Ground state of 9 logarithmic charges on the real line

9 classical unit charges move on the real line, with the pair energy −ln|x − x′|. Each also has the energy U(x) = x²/2, from a harmonic trap. Find the lowest energy E₀, and how close small clusters come to it from below.

Bounds are rounded outwards (lower ones down, upper ones up). Gaps come from the printed bounds.

With the order fixed, every term is convex, so the energy lies above its tangent plane and a stationary point is that sector's minimum. Following Stieltjes, let y = Π(x − x_i). The force on x_i from the other mobile charges is y″/(2y′), and must equal U′ = x. So y″ + (−2x)y′ vanishes at all 9 zeros of y, and is a multiple of y. The leading power fixes the factor as −18.

The operator acts as x ↦ −2x, x³ ↦ −6x³ + 6x, x⁵ ↦ −10x⁵ + 20x³, x⁷ ↦ −14x⁷ + 42x⁵, x⁹ ↦ −18x⁹ + 72x⁷. Matching powers from the top, each coefficient is the one before times −18, −21/4, −5/3, −3/8, so y is proportional to the Hermite polynomial 16x⁹ − 288x⁷ + 1512x⁵ − 2520x³ + 945x, with zeros at −3.191, −2.267, −1.469, −0.724, 0, 0.724, 1.469, 2.267, 3.191.

The energy needs only symmetric functions. The discriminant Π(x_i − x_j)² is 2⁴·3²⁷·5⁵·7⁷, while Σx² = 36. So
E₀ = 18 − 2 ln 2 − 13.5 ln 3 − 2.5 ln 5 − 3.5 ln 7,
which lies between −9.051841 and −9.051840.

Cluster bounds, for comparison. Averaging over all subsets of m charges, E is 72/(m(m − 1)) times the mean energy of a subset in the weaker field tU, with t = (m − 1)/8. The same equation gives a subset's minimum, here for some of the m. The last column is the gap per pair, relative to the unit coupling.
m | t | polynomial | best positions | minimum | factor | lower bound | gap
2 | 1/8 | x² − 4 | −2, 2 | −0.88629 | 36 | −31.907 | 63%
3 | 1/4 | x³ − 6x | −2.449, 0, 2.449 | −1.88079 | 12 | −22.570 | 38%
4 | 3/8 | 3x⁴ − 24x² + 16 | −2.696, −0.857, 0.857, 2.696 | −2.97670 | 6 | −17.861 | 24%
6 | 5/8 | 25x⁶ − 300x⁴ + 720x² − 192 | −2.973, −1.69, −0.552, 0.552, 1.69, 2.973 | −5.33895 | 12/5 | −12.814 | 10%
8 | 7/8 | 343x⁸ − 5488x⁶ + 23520x⁴ − 26880x² + 3840 | −3.133, −2.118, −1.237, −0.408, 0.408, 1.237, 2.118, 3.133 | −7.80636 | 9/7 | −10.037 | 2.7%